Choosing among the T1 and T2′ conditions

Example 1: diphosphane with the three bonds at P2 each 16° out of plane, in 6-31G

Diphosphane (H₄P₂, SMILES PP, with its heavy atoms numbered from the left), with the three bonds at P2 each 16° out of plane. Its nuclei are fixed at these points, in Å:
P1 −1.035 0.385 0
P2 0.999 −0.322 0
H3 −1.44 −0.496 1.003
H4 −1.44 −0.496 −1.003
H5 1.71 0.024 −1.149
H6 1.71 0.024 1.149
We keep 14 electrons in 24 localized RHF/6-31G orbitals, and freeze 20 core electrons. Filled in Hartree–Fock: 1 = sp(P1), 2 = σ(P1–P2), 3 = σ(P1–H3), 4 = σ(P1–H4), 5 = sp(P2), 6 = σ(P2–H5), 7 = σ(P2–H6). Empty: 8 = σ*(P1–P2), 9 = σ*(P1–H3), 10 = σ*(P1–H4), 11 = σ*(P2–H5), 12 = σ*(P2–H6). Outer (empty, and beyond the valence shells): 13–16 = s, px, py, pz on P1; 17–20 = s, px, py, pz on P2; 21 = s on H3; 22 = s on H4; 23 = s on H5; 24 = s on H6.

H is the Hamiltonian in these orbitals, defined by its integrals rounded to doubles, and E₀ is its lowest singlet energy, in this finite basis and not the continuum. Energies are in millihartree, measured from the Hartree–Fock energy, rounded to −683.62509 hartree. Hartree–Fock means the solution that our iterations reach, which need not be the lowest. Bounds are proved, rounding errors included, and other numbers are only computed. The bounds are rounded outwards, and the windows between them come from the printed numbers. A solve can stop short of its optimum, usually by under 0.1 millihartree, so two solves of the same program can differ slightly.

A lower bound L comes from a semidefinite program that writes H − L as a sum of squares, plus terms that vanish at this electron number and spin. The P, Q and G conditions supply the squares O†O in which O is a sum of terms a_p a_q (P), of terms a†_p a†_q (Q), or of terms a†_p a_q and a constant (G). The T2′ condition supplies (C + u)†(C + u) + (C + v)(C + v)†, whose three-body parts cancel. Here C is a sum of cubic terms a†_p a_q a_r, and u and v are sums of single annihilators. The T1 condition supplies C†C + CC† with C a sum of terms a_p a_q a_r. For a singlet, T1 and T2′ each split by the spin of C, into a doublet and a quartet part. The quartet part of T2′ has no u or v, so it is plain T2. The dual program minimizes the energy over one- and two-electron density matrices that give the vanishing terms a zero mean and no allowed square a negative one. No real state need have these relaxed density matrices. A square's mean is a quadratic form in its coefficients, so each condition says that this form's matrix has no negative eigenvalue. To write it, we normal-order the terms with respect to Hartree–Fock, and count distinct products of spin-orbital operators as orthonormal.

An upper bound comes from a trial state, for which we try two or more choices of orbitals and starting point, suggested by a rough solve with the whole T2′ doublet, and keep the most promising. Apart from the bound, we compute the state's second-order perturbation correction, from a random sample of its terms if there are too many to sum.

A selected-CI trial state of about 1 million determinants in localized orbitals gives E₀ ≤ −149.5, and second-order perturbation theory would lower its energy by 0.68. P, Q and G give E₀ ≥ −203.1, so the window between the bounds is 53.6 wide.

P, Q, G and the whole T2′ doublet give E₀ ≥ −151.7, a window of 2.2. All of T1 and the T2 quartet add less than 0.1 to that.

In full, the cubic conditions have 4600 rows (T1 doublet), 2024 rows (T1 quartet), 13824 rows (T2′ doublet) and 6624 rows (T2 quartet), one for each independent cubic term. We now start again without them, and add only some at a time, chosen by where their three orbital indices lie. Each round tries several additions, and keeps the one that gains most per new row. We stop after nine rounds, or sooner if we have fewer than four additions to try, or if what is left to gain is under 3% of the rise from our first bound to the whole T2′ doublet's. The sets of orbitals are these.
set | what it holds | orbitals
occupied | the filled orbitals | 1–7
empty | the empty orbitals | 8–24
P1 | the orbitals that involve P1 | 1–4, 8–10, 13–16
correlated | the orbitals whose occupation changes most in the trial state | 2, 8

Before trying a change, we find the lowest and the fifth-lowest eigenvalue of the enlarged matrix at the present relaxed density matrices, in thousandths. A negative eigenvalue is a violation, and any above −0.05 is shown as 0.

For each cubic condition we consider all its rows, those with a repeated index, and those with at least one, two or three indices in each set. A round's candidates are the ones that would add at least 20 rows and at least 25% to our cubic rows, with only one of each size for each condition. If there are more than nine, we make a quick estimate of the lowest eigenvalue with each, and try the six with the lowest ratio of that to √(new rows), and three others at random.

Round 1. We try 9 of the 51 candidates.
addition | new rows | lowest eigenvalue | fifth
(a) T1 doublet, all three indices in the P1 set | 440 | −7.6 | −5.5
(b) T1 quartet, all three indices in the occupied set | 35 | 0 | 0
(c) T1 quartet, at least one index in the empty set | 1989 | −5.1 | −3.9
(d) T2′ doublet, at least two indices in the occupied set | 2842 | −27.1 | −16.0
(e) T2′ doublet, at least one index in the occupied set | 8911 | −34.5 | −26.1
(f) T2′ doublet, all three indices in the P1 set | 1331 | −16.7 | −12.1
(g) T2′ doublet, at least two indices in the P1 set | 6050 | −25.3 | −19.5
(h) T2′ doublet, at least one index in the correlated set | 3176 | −21.2 | −12.5
(i) T2 quartet, a repeated index | 552 | −2.4 | −0.9
Gains (here and below, from the unrounded bounds), largest first: (e) 50.0, (d) 28.0, (g) 22.5, (h) 12.1, (f) 10.1, (c) 3.8, (a) 2.8, (i) 0.43, (b) 0.03.
We add (d), which gives E₀ ≥ −175.1, a window of 25.6.

Round 2, with 2842 rows of T2′ doublet. We try 9 of the 32 candidates.
addition | new rows | lowest eigenvalue | fifth
(a) T1 doublet, at least two indices in the empty set | 3655 | −1.2 | −0.6
(b) T1 quartet, at least one index in the empty set | 1989 | −2.8 | −1.5
(c) T2′ doublet, at least one index in the occupied set | 6069 | −9.9 | −7.0
(d) T2′ doublet, in full | 10982 | −12.0 | −8.7
(e) T2′ doublet, all three indices in the P1 set | 931 | −6.6 | −3.8
(f) T2′ doublet, at least two indices in the P1 set | 4522 | −9.6 | −5.6
(g) T2′ doublet, at least one index in the P1 set | 9082 | −10.7 | −6.6
(h) T2′ doublet, at least one index in the correlated set | 2278 | −6.6 | −4.0
(i) T2 quartet, at least two indices in the P1 set | 2893 | −2.1 | −1.6
Gains, largest first: (d) 23.4, (c) 21.9, (g) 16.8, (f) 11.8, (h) 7.9, (e) 6.6, (i) 1.5, (b) 0.54, (a) 0.20.
We add (e), which gives E₀ ≥ −168.5, a window of 19.0.

Round 3, with 3773 rows of T2′ doublet. We try 9 of the 30 candidates.
addition | new rows | lowest eigenvalue | fifth
(a) T1 doublet, at least one index in the P1 set | 3872 | −1.1 | −0.7
(b) T1 quartet, at least two indices in the empty set | 1632 | −1.1 | −0.6
(c) T2′ doublet, at least one index in the occupied set | 5481 | −7.4 | −4.6
(d) T2′ doublet, in full | 10051 | −8.9 | −5.8
(e) T2′ doublet, at least two indices in the P1 set | 3591 | −3.1 | −2.2
(f) T2′ doublet, at least one index in the P1 set | 8151 | −6.5 | −4.1
(g) T2′ doublet, at least one index in the correlated set | 1887 | −4.9 | −2.7
(h) T2′ doublet, a repeated index | 973 | −3.3 | −1.9
(i) T2 quartet, at least one index in the P1 set | 5610 | −1.4 | −0.5
Gains, largest first: (d) 16.8, (c) 15.8, (f) 10.3, (g) 5.6, (e) 5.2, (h) 4.7, (i) 0.58, (a) 0.48, (b) 0.12.
We add (h), which gives E₀ ≥ −163.8, a window of 14.3.

Round 4, with 4746 rows of T2′ doublet. We try 9 of the 27 candidates.
addition | new rows | lowest eigenvalue | fifth
(a) T1 quartet, at least one index in the occupied set | 1344 | −0.8 | −0.3
(b) T2′ doublet, at least one index in the occupied set | 5208 | −6.0 | −3.5
(c) T2′ doublet, all three indices in the empty set | 3870 | −1.7 | −1.2
(d) T2′ doublet, in full | 9078 | −7.2 | −3.8
(e) T2′ doublet, at least two indices in the P1 set | 3318 | −2.6 | −1.4
(f) T2′ doublet, at least one index in the P1 set | 7548 | −5.2 | −3.0
(g) T2′ doublet, at least one index in the correlated set | 1788 | −4.1 | −2.0
(h) T2 quartet, at least one index in the occupied set | 4312 | −1.0 | −0.5
(i) T2 quartet, at least two indices in the P1 set | 2893 | 0 | 0
Gains, largest first: (d) 12.1, (b) 11.5, (f) 8.1, (g) 4.9, (e) 4.2, (c) 2.9, (h) 0.29, (a) 0.02, (i) 0.00.
We add (g), which gives E₀ ≥ −158.9, a window of 9.4.

Round 5, with 6534 rows of T2′ doublet. We try 9 of the 21 candidates.
addition | new rows | lowest eigenvalue | fifth
(a) T1 doublet, at least one index in the occupied set | 2968 | −0.4 | 0
(b) T1 doublet, at least one index in the empty set | 4488 | −1.1 | −0.6
(c) T2′ doublet, at least one index in the occupied set | 4050 | −3.2 | −1.9
(d) T2′ doublet, all three indices in the empty set | 3240 | −1.1 | −0.8
(e) T2′ doublet, in full | 7290 | −3.9 | −2.1
(f) T2′ doublet, at least two indices in the P1 set | 2250 | −1.6 | −0.7
(g) T2′ doublet, at least one index in the P1 set | 5760 | −2.1 | −1.3
(h) T2 quartet, at least one index in the occupied set | 4312 | −0.2 | 0
(i) T2 quartet, at least two indices in the P1 set | 2893 | 0 | 0
Gains, largest first: (e) 7.2, (c) 6.9, (g) 3.3, (f) 2.0, (d) 1.5, (b) 0.30, (a) 0.01, (h) 0.00, (i) 0.00.
We add (c), which gives E₀ ≥ −152.0, a window of 2.5.

Example 2: diphosphane with its H3–P1–P2–H5 dihedral at 30°, in 6-31G

The definitions and methods carry over from above, with every symbol now referring to this example.

Diphosphane (H₄P₂, SMILES PP, with its heavy atoms numbered from the left), turned about its P1–P2 bond so that the dihedral H3–P1–P2–H5 is 30° (from 180°). Its nuclei are fixed at these points, in Å:
P1 −1.069 −0.126 −0.11
P2 1.069 0.126 −0.11
H3 −1.305 1.074 0.563
H4 −1.078 −0.851 1.082
H5 1.078 0.851 1.082
H6 1.305 −1.074 0.563
We keep 14 electrons in 24 localized RHF/6-31G orbitals, and freeze 20 core electrons. Filled in Hartree–Fock: 1 = sp(P1), 2 = σ(P1–P2), 3 = σ(P1–H3), 4 = σ(P1–H4), 5 = sp(P2), 6 = σ(P2–H5), 7 = σ(P2–H6). Empty: 8 = σ*(P1–P2), 9 = σ*(P1–H3), 10 = σ*(P1–H4), 11 = σ*(P2–H5), 12 = σ*(P2–H6). Outer (empty, and beyond the valence shells): 13–16 = s, px, py, pz on P1; 17–20 = s, px, py, pz on P2; 21 = s on H3; 22 = s on H4; 23 = s on H5; 24 = s on H6.

Energies are in millihartree, measured from the Hartree–Fock energy, rounded to −683.63601 hartree.

A selected-CI trial state of about 1 million determinants in localized orbitals gives E₀ ≤ −149.2, and second-order perturbation theory would lower its energy by 0.66. P, Q and G give E₀ ≥ −198.2, so the window between the bounds is 49.0 wide.

P, Q, G and the whole T2′ doublet give E₀ ≥ −151.1, a window of 1.9. All of T1 and the T2 quartet add less than 0.1 to that.

In full, the cubic conditions have 4600 rows (T1 doublet), 2024 rows (T1 quartet), 13824 rows (T2′ doublet) and 6624 rows (T2 quartet), one for each independent cubic term. The sets of orbitals are these.
set | what it holds | orbitals
occupied | the filled orbitals | 1–7
valence | the valence orbitals | 1–12
P2 | the orbitals that involve P2 | 2, 5–8, 11, 12, 17–20
correlated | the orbitals whose occupation changes most in the trial state | 2–4, 6–12

Round 1. We try 9 of the 55 candidates.
addition | new rows | lowest eigenvalue | fifth
(a) T1 doublet, all three indices in the valence set | 572 | −10.0 | −8.1
(b) T1 doublet, all three indices in the P2 set | 440 | −8.1 | −6.2
(c) T2′ doublet, at least two indices in the occupied set | 2842 | −27.0 | −14.8
(d) T2′ doublet, all three indices in the valence set | 1728 | −22.8 | −17.8
(e) T2′ doublet, at least two indices in the valence set | 6912 | −32.5 | −24.5
(f) T2′ doublet, all three indices in the P2 set | 1331 | −17.0 | −12.6
(g) T2 quartet, all three indices in the occupied set | 147 | −1.8 | −1.1
(h) T2 quartet, at least one index in the occupied set | 4312 | −10.5 | −8.6
(i) T2 quartet, all three indices in the valence set | 792 | −8.0 | −6.7
Gains (here and below, from the unrounded bounds), largest first: (e) 41.3, (c) 27.7, (h) 17.6, (d) 16.0, (f) 10.4, (i) 5.9, (a) 4.0, (b) 3.2, (g) 0.17.
We add (c), which gives E₀ ≥ −170.5, a window of 21.3.

Round 2, with 2842 rows of T2′ doublet. We try 9 of the 37 candidates.
addition | new rows | lowest eigenvalue | fifth
(a) T1 quartet, at least two indices in the P2 set | 880 | −1.3 | −0.7
(b) T1 quartet, at least two indices in the correlated set | 750 | −1.3 | −0.3
(c) T2′ doublet, at least one index in the occupied set | 6069 | −8.6 | −5.9
(d) T2′ doublet, at least two indices in the valence set | 4070 | −8.1 | −5.8
(e) T2′ doublet, at least one index in the valence set | 9254 | −10.2 | −7.6
(f) T2′ doublet, all three indices in the P2 set | 931 | −5.9 | −3.5
(g) T2′ doublet, at least two indices in the P2 set | 4522 | −8.1 | −5.1
(h) T2′ doublet, at least two indices in the correlated set | 3350 | −6.7 | −5.1
(i) T2 quartet, at least two indices in the P2 set | 2893 | −2.0 | −1.4
Gains, largest first: (e) 19.4, (c) 18.2, (d) 13.6, (h) 10.9, (g) 10.1, (f) 5.9, (i) 1.2, (a) 0.14, (b) 0.04.
We add (f), which gives E₀ ≥ −164.6, a window of 15.4.

Round 3, with 3773 rows of T2′ doublet. We try 9 of the 33 candidates.
addition | new rows | lowest eigenvalue | fifth
(a) T1 quartet, at least two indices in the valence set | 1012 | −1.1 | −0.7
(b) T2′ doublet, at least one index in the occupied set | 5481 | −6.4 | −4.0
(c) T2′ doublet, at least two indices in the valence set | 3539 | −6.0 | −4.1
(d) T2′ doublet, at least one index in the valence set | 8387 | −7.9 | −5.0
(e) T2′ doublet, at least two indices in the correlated set | 2891 | −5.3 | −3.7
(f) T2′ doublet, at least one index in the correlated set | 7571 | −7.3 | −4.8
(g) T2′ doublet, a repeated index | 973 | −2.8 | −1.5
(h) T2 quartet, at least one index in the occupied set | 4312 | −1.8 | −1.0
(i) T2 quartet, at least two indices in the valence set | 3312 | −1.9 | −1.0
Gains, largest first: (d) 13.4, (b) 12.7, (f) 12.6, (c) 9.0, (e) 7.2, (g) 4.2, (h) 0.92, (i) 0.76, (a) 0.14.
We add (g), which gives E₀ ≥ −160.4, a window of 11.2.

Round 4, with 4746 rows of T2′ doublet. We try 9 of the 30 candidates.
addition | new rows | lowest eigenvalue | fifth
(a) T1 doublet, at least one index in the P2 set | 3872 | −1.1 | −0.3
(b) T1 quartet, at least one index in the occupied set | 1344 | −0.7 | −0.3
(c) T2′ doublet, at least one index in the occupied set | 5208 | −4.8 | −2.9
(d) T2′ doublet, at least two indices in the valence set | 3282 | −4.7 | −2.6
(e) T2′ doublet, at least one index in the valence set | 7782 | −5.8 | −3.2
(f) T2′ doublet, at least two indices in the correlated set | 2634 | −4.0 | −2.1
(g) T2′ doublet, at least one index in the correlated set | 7026 | −5.5 | −3.0
(h) T2′ doublet, in full | 9078 | −5.8 | −3.2
(i) T2 quartet, at least one index in the correlated set | 5350 | −1.0 | −0.5
Gains, largest first: (e) 9.3, (h) 9.3, (c) 8.8, (g) 8.8, (d) 7.5, (f) 5.6, (i) 0.29, (a) 0.15, (b) 0.02.
We add (d), which gives E₀ ≥ −152.9, a window of 3.7.

Round 5, with 8028 rows of T2′ doublet. We try 9 of the 21 candidates.
addition | new rows | lowest eigenvalue | fifth
(a) T1 doublet, at least one index in the valence set | 4028 | −0.7 | 0
(b) T1 doublet, in full | 4600 | −0.8 | −0.2
(c) T2′ doublet, at least one index in the occupied set | 2628 | −1.0 | −0.4
(d) T2′ doublet, at least one index in the valence set | 4500 | −1.1 | −0.5
(e) T2′ doublet, at least one index in the correlated set | 3744 | −0.8 | −0.4
(f) T2′ doublet, in full | 5796 | −1.2 | −0.5
(g) T2 quartet, at least two indices in the valence set | 3312 | 0 | 0
(h) T2 quartet, at least two indices in the correlated set | 2480 | 0 | 0
(i) T2 quartet, at least one index in the correlated set | 5350 | 0 | 0
Gains, largest first: (d) 1.8, (f) 1.8, (c) 1.6, (e) 1.3, (b) 0.11, (a) 0.02, (g) 0.00, (h) 0.00, (i) 0.00.
We add (c), which gives E₀ ≥ −151.3, a window of 2.1.